A Bose mixture of 2 + 8 particles with masses 1 and 2

In the 3D continuum (ħ = 1), 2 bosons A of mass 1 and 8 bosons B of mass 2 attract through −g/r, with g = 1 for AA, 1 for BB and 4 for AB. Bound the lowest energy E at zero total momentum.

Final and intermediate bounds are rounded outwards (lower ones down, upper ones up). Gaps come from the printed bounds.

1. Sharing the kinetic energy. Give like pairs k = (pᵢ − pⱼ)/2, and unlike ones, with i in A, k = xpᵢ − ypⱼ, where x + y = 1. Each k is conjugate to its pair's separation, so if the kinetic energy is Σ ak², H is a sum of hydrogen atoms, each at least −g²/(4a). Let S and S′ be each species' sum of p², and ±Q its total momentum. Then Σ k² is (2S − Q²)/4 over AA, (8S′ − Q²)/4 over BB, and 8x²S + 2y²S′ + 2xyQ² over AB. Matching the kinetic energy fixes the three a. The best x below comes from a scan.
x = 1/2: 0.28(2S − Q²)/4 + 0.08(8S′ − Q²)/4 + 0.18(2S + S′/2 + Q²/2) = S/2 + S′/4,
so E ≥ −(1²/0.28 + 28·1²/0.08 + 16·4²/0.18)/4 ≥ −444.0.
x = 2/3: (1/9)(2S − Q²)/4 + (1/9)(8S′ − Q²)/4 + (1/8)(32S/9 + 2S′/9 + 4Q²/9) = S/2 + S′/4,
so E ≥ −(1²/(1/9) + 28·1²/(1/9) + 16·4²/(1/8))/4 = −2309/4 ≥ −577.3.
x = 0.44: (593/1682)(2S − Q²)/4 + (50/841)(8S′ − Q²)/4 + (5625/26912)(1.5488S + 0.6272S′ + 0.4928Q²) = S/2 + S′/4,
so E ≥ −(1²/(593/1682) + 28·1²/(50/841) + 16·4²/(5625/26912))/4 ≥ −424.7.

2. Local energy. For ψ > 0, E is at least the least Hψ/ψ (Barta). Take a product of e^(−cr) over pairs, with c = μg and μ the reduced mass. Every 1/r cancels, each pair leaves −c²/(2μ), and each angle leaves −w cos θ, with w the product of the corner's two c over its mass. Maximize each triangle's three angles together. With unit vectors eᵢ along the opposite sides, taken round the triangle, Σ wᵢ cos θᵢ = w₁w₂w₃(Σ 1/wᵢ² − |Σ eᵢ/wᵢ|²)/2. Drop the square, unless one 1/w outweighs the other two: then the maximum is on a line, the two larger w less the smallest. Here c = 1/2 for AA, 1 for BB and 8/3 for AB, and the pairs leave −1/4 − 28·(1/2) − 16·(16/3) = −1195/12.
Eight triangles AAB: w = 4/3, 4/3, 32/9 give at most ((32/9)·(4/3)/(4/3) + (32/9)·(4/3)/(4/3) + (4/3)·(4/3)/(32/9))/2 ≤ 3.806
56 triangles ABB: w = 64/9, 4/3, 4/3 give at most ((64/9)·(4/3)/(4/3) + (64/9)·(4/3)/(4/3) + (4/3)·(4/3)/(64/9))/2 ≤ 7.237
56 triangles BBB: w = 1/2, 1/2, 1/2 give at most 3·(1/2)/2 = 0.75
So E ≥ −1195/12 − 8·3.806 − 56·7.237 − 56·0.75 ≥ −577.4.

3. Product states. Any state bounds E from above, by −V²/(4T) after the best dilation, where V is its attraction and T its kinetic energy less the centre of mass's. N particles of mass m add N(1/m − 1/18)⟨p²⟩/2 to T. Clouds from e^(−ar) and e^(−br) have ⟨1/r₁₂⟩ = ab(a² + 3ab + b²)/(a + b)³, which is 5a/8 at a = b. For e^(−ar²/2) and e^(−br²/2) it's 2√(ab/(π(a + b))). T is 17/18 of an A's ⟨p²⟩ plus 16/9 of a B's.
With A in e^(−r) and B in e^(−r), T = 17/18 + 16/9 = 49/18 and V = 5·1/8 + 28·5·1/8 + 64·5·1/8 = 58.125. So E ≤ −58.125²/(4·(49/18)) ≤ −310.2.
With A in e^(−r²/2) and B in e^(−r²/2), T = 1.5·(17/18 + 16/9) = 49/12 and V = (2/√π)(√(1/2) + 28·√(1/2) + 64·√(1/2)) ≥ 74.203. So E ≤ −74.203²/(4·(49/12)) ≤ −337.1.

Result: −424.7 ≤ E ≤ −337.1. Relative to the trial state's total binding, 337.1, the gaps are 31.7% (shared kinetic energy at x = 1/2), 71.3% (shared kinetic energy at x = 2/3), 26.0% (shared kinetic energy at x = 0.44) and 71.3% (local energy). Alone, each species' energy is at least −N²(N − 1)mg²/16 (Hall–Post), or −1/4 − 56 in all, so mixing gains at least 280.8.

Second case. 2 bosons A of mass 1 and 8 bosons B of mass 2 attract through −g/r, with g = 4 for AA, 1 for BB and 2 for AB.

1. Sharing the kinetic energy.
x = 1/2: 0.28(2S − Q²)/4 + 0.08(8S′ − Q²)/4 + 0.18(2S + S′/2 + Q²/2) = S/2 + S′/4,
so E ≥ −(4²/0.28 + 28·1²/0.08 + 16·2²/0.18)/4 = −24025/126 ≥ −190.7.
x = 2/3: (1/9)(2S − Q²)/4 + (1/9)(8S′ − Q²)/4 + (1/8)(32S/9 + 2S′/9 + 4Q²/9) = S/2 + S′/4,
so E ≥ −(4²/(1/9) + 28·1²/(1/9) + 16·2²/(1/8))/4 = −227.

2. Local energy. Here c = 2 for AA, 1 for BB and 4/3 for AB, and the pairs leave −4 − 28·(1/2) − 16·(4/3) = −118/3.
Eight triangles AAB: w = 8/3, 8/3, 8/9 give at most 8/3 + 8/3 − 8/9 ≤ 4.445
56 triangles ABB: w = 16/9, 2/3, 2/3 give at most ((16/9)·(2/3)/(2/3) + (16/9)·(2/3)/(2/3) + (2/3)·(2/3)/(16/9))/2 ≤ 1.903
56 triangles BBB: w = 1/2, 1/2, 1/2 give at most 3·(1/2)/2 = 0.75
So E ≥ −118/3 − 8·4.445 − 56·1.903 − 56·0.75 = −83798/375 ≥ −223.5.

3. Product states. T is 17/18 of an A's ⟨p²⟩ plus 16/9 of a B's.
With A in e^(−r) and B in e^(−r), T = 17/18 + 16/9 = 49/18 and V = 4·5·1/8 + 28·5·1/8 + 32·5·1/8 = 40. So E ≤ −40²/(4·(49/18)) = −7200/49 ≤ −146.9.
With A in e^(−7r²/2) and B in e^(−4r²), T = 1.5·((17/18)·7 + (16/9)·8) = 125/4 and V = (2/√π)(4·√(7/2) + 28·√4 + 32·√(56/15)) ≥ 141.40. So E ≤ −141.40²/(4·(125/4)) ≤ −159.9.

Result: −190.7 ≤ E ≤ −159.9. Relative to the trial state's total binding, 159.9, the gaps are 19.3% (shared kinetic energy at x = 1/2), 42.0% (shared kinetic energy at x = 2/3) and 39.8% (local energy). Alone, each species' energy is at least −N²(N − 1)mg²/16 (Hall–Post), or −4 − 56 in all, so mixing gains at least 99.9.

Third case. 2 bosons A of mass 1 and 8 bosons B of mass 2 attract through −g/r, with g = 2 for AA, 3 for BB and 4 for AB.

1. Sharing the kinetic energy.
x = 1/2: 0.28(2S − Q²)/4 + 0.08(8S′ − Q²)/4 + 0.18(2S + S′/2 + Q²/2) = S/2 + S′/4,
so E ≥ −(2²/0.28 + 28·3²/0.08 + 16·4²/0.18)/4 ≥ −1147.
x = 2/3: (1/9)(2S − Q²)/4 + (1/9)(8S′ − Q²)/4 + (1/8)(32S/9 + 2S′/9 + 4Q²/9) = S/2 + S′/4,
so E ≥ −(2²/(1/9) + 28·3²/(1/9) + 16·4²/(1/8))/4 = −1088.
x = 0.6: (17/98)(2S − Q²)/4 + (5/49)(8S′ − Q²)/4 + (225/1568)(2.88S + 0.32S′ + 0.48Q²) = S/2 + S′/4,
so E ≥ −(2²/(17/98) + 28·3²/(5/49) + 16·4²/(225/1568))/4 ≥ −1070.

2. Local energy. Here c = 1 for AA, 3 for BB and 8/3 for AB, and the pairs leave −1 − 28·(9/2) − 16·(16/3) = −637/3.
Eight triangles AAB: w = 8/3, 8/3, 32/9 give at most ((32/9)·(8/3)/(8/3) + (32/9)·(8/3)/(8/3) + (8/3)·(8/3)/(32/9))/2 ≤ 4.556
56 triangles ABB: w = 64/9, 4, 4 give at most ((64/9)·4/4 + (64/9)·4/4 + 4·4/(64/9))/2 ≤ 8.237
56 triangles BBB: w = 9/2, 9/2, 9/2 give at most 3·(9/2)/2 = 6.75
So E ≥ −637/3 − 8·4.556 − 56·8.237 − 56·6.75 = −81604/75 ≥ −1089.

3. Product states. T is 17/18 of an A's ⟨p²⟩ plus 16/9 of a B's.
With A in e^(−7r) and B in e^(−9r), T = (17/18)·49 + (16/9)·81 = 3425/18 and V = 2·5·7/8 + 84·5·9/8 + 64·7·9·(7² + 3·7·9 + 9²)/16³ ≥ 795.26. So E ≤ −795.26²/(4·(3425/18)) ≤ −830.
With A in e^(−r²) and B in e^(−3r²/2), T = 1.5·((17/18)·2 + (16/9)·3) = 65/6 and V = (2/√π)(2·√1 + 84·√(3/2) + 64·√1.2) ≥ 197.45. So E ≤ −197.45²/(4·(65/6)) ≤ −899.

Result: −1070 ≤ E ≤ −899. Relative to the trial state's total binding, 899, the gaps are 27.6% (shared kinetic energy at x = 1/2), 21.0% (shared kinetic energy at x = 2/3), 19.0% (shared kinetic energy at x = 0.6) and 21.1% (local energy). Alone, each species' energy is at least −N²(N − 1)mg²/16 (Hall–Post), or −1 − 504 in all, so mixing gains at least 394.